Three-spin clusters in a Heisenberg magnet on an infinite decorated chain of three sites per cell

Site i has spin sᵢ and spin vector Sᵢ (ħ = 1). H is the sum of h over all shifts of the site numbers by multiples of 3. Enclose the ground-state energy per cell, e₀, for
  (a) h = 2S₁·S₂ + S₂·S₃ + S₃·S₆, with all spins 1/2
  (b) h = 3S₁·S₂ + 3S₂·S₃ + 2S₃·S₆, with all spins 1/2
  (c) h = 3S₁·S₂ + S₂·S₃ + 3S₃·S₆, with all spins 1/2
  (d) h = S₁·S₂ + 3S₂·S₃ + S₃·S₆, with all spins 1/2

Bounds are rounded outwards (lower ones down, upper ones up). Percentages come from the rounded numbers as printed.

(a) Giving each term its own lowest eigenvalue, e₀ ≥ −3. On the doublets of three spins ½, the swaps 2Sᵢ·Sⱼ + ½ act as reflections in mirrors 60° apart. So a cluster with couplings u, v, w has the levels −(u + v + w)/4 ± R/2, with R² = u² + v² + w² − uv − uw − vw, and a quartet at (u + v + w)/4. Translates of a term count as the same term. Split h into these parts:
  2S₁·S₂ + S₂·S₃ has R² = 4 + 1 − 2 = 3, minimum −3/4 − √3/2
  (1/2)S₃·S₆ + (1/2)S₆·S₉ has R² = 1/4 + 1/4 − 1/4 = 1/4, minimum −1/2
The shared terms add up: 1/2 + 1/2 = 1 for S₃·S₆. So e₀ ≥ −5/4 − √3/2 ≥ −2.1161.

For an upper bound, take the state, repeated every six sites, with
  the singlets S₁·S₂ = S₃·S₆ = S₄·S₅ = −3/4
A bond between separate factors of the state gives ⟨Sᵢᶻ⟩⟨Sⱼᶻ⟩. Two cells give e₀ ≤ [2·(−3/4) − 3/4 + 2·(−3/4)]/2 = −15/8 = −1.875.

Hence −2.1161 ≤ e₀ ≤ −1.875, a gap of 13% of the trial energy's depth below the spectrum's mean (at 0). A ring of 12 sites gives −2.067 (uncertified).

(b) Term by term, e₀ ≥ −6. Split h into these parts:
  3S₁·S₂ + 3S₂·S₃ has R² = 9 + 9 − 9 = 9, minimum −3
  S₃·S₆ + S₆·S₉ has R² = 1 + 1 − 1 = 1, minimum −1
Here 1 + 1 = 2 for S₃·S₆. So e₀ ≥ −4.

For an upper bound, take the state, repeated every six sites, with
  S₁ + S₃ (spin 1) and S₂ coupled to spin 1/2 up, with scalar product −1 and ⟨S₁ᶻ⟩ = ⟨S₃ᶻ⟩ = 1/3, ⟨S₂ᶻ⟩ = −1/6
  S₄ + S₆ (spin 1) and S₅ coupled to spin 1/2 down, with scalar product −1 and ⟨S₄ᶻ⟩ = ⟨S₆ᶻ⟩ = −1/3, ⟨S₅ᶻ⟩ = 1/6
In a group of sites at its largest spin p, Sᵢ acts as sᵢ/p times the group's spin, and an inner bond gives sᵢsⱼ. The moments follow from a rule: if spins p and q are coupled to total spin S with Sᶻ = S, the first has the mean z component [S(S+1) + p(p+1) − q(q+1)]/(2S + 2). Two cells give e₀ ≤ [3·(−1/2) + 3·(−1/2) + 2·(1/3)·(−1/3) + 3·(−1/2) + 3·(−1/2) + 2·(−1/3)·(1/3)]/2 = −29/9 ≤ −3.2222.

Hence −4 ≤ e₀ ≤ −3.2222, a gap of 24% of the trial energy's depth below the spectrum's mean (at 0). A ring of 12 sites gives −3.649.

(c) Term by term, e₀ ≥ −21/4. Split h into these parts:
  3S₁·S₂ + S₂·S₃ has R² = 9 + 1 − 3 = 7, minimum −1 − √7/2
  (3/2)S₃·S₆ + (3/2)S₆·S₉ has R² = 9/4 + 9/4 − 9/4 = 9/4, minimum −3/2
Here 3/2 + 3/2 = 3 for S₃·S₆. So e₀ ≥ −5/2 − √7/2 ≥ −3.8229.

For an upper bound, take the state, repeated every six sites, with
  the singlets S₁·S₂ = S₄·S₅ = S₆·S₉ = −3/4
Two cells give e₀ ≤ [3·(−3/4) + 3·(−3/4) + 3·(−3/4)]/2 = −27/8 = −3.375.

Hence −3.8229 ≤ e₀ ≤ −3.375, a gap of 13% of the trial energy's depth below the spectrum's mean (at 0). A ring of 12 sites gives −3.780.

(d) Term by term, e₀ ≥ −15/4. Split h into these parts:
  S₁·S₂ + (3/2)S₂·S₃ has R² = 1 + 9/4 − 3/2 = 7/4, minimum −5/8 − √7/4
  (3/2)S₂·S₃ + S₃·S₆ has R² = 9/4 + 1 − 3/2 = 7/4, minimum −5/8 − √7/4
Here 3/2 + 3/2 = 3 for S₂·S₃. So e₀ ≥ −5/4 − √7/2 ≥ −2.5729.

For an upper bound, take the state, repeated every three sites, with
  the singlet S₂·S₃ = −3/4
  S₁ᶻ = 1/2
This gives ⟨h⟩ = 3·(−3/4) = −9/4 = −2.25.

Hence −2.5729 ≤ e₀ ≤ −2.25, a gap of 14% of the trial energy's depth below the spectrum's mean (at 0). A ring of 12 sites gives −2.388.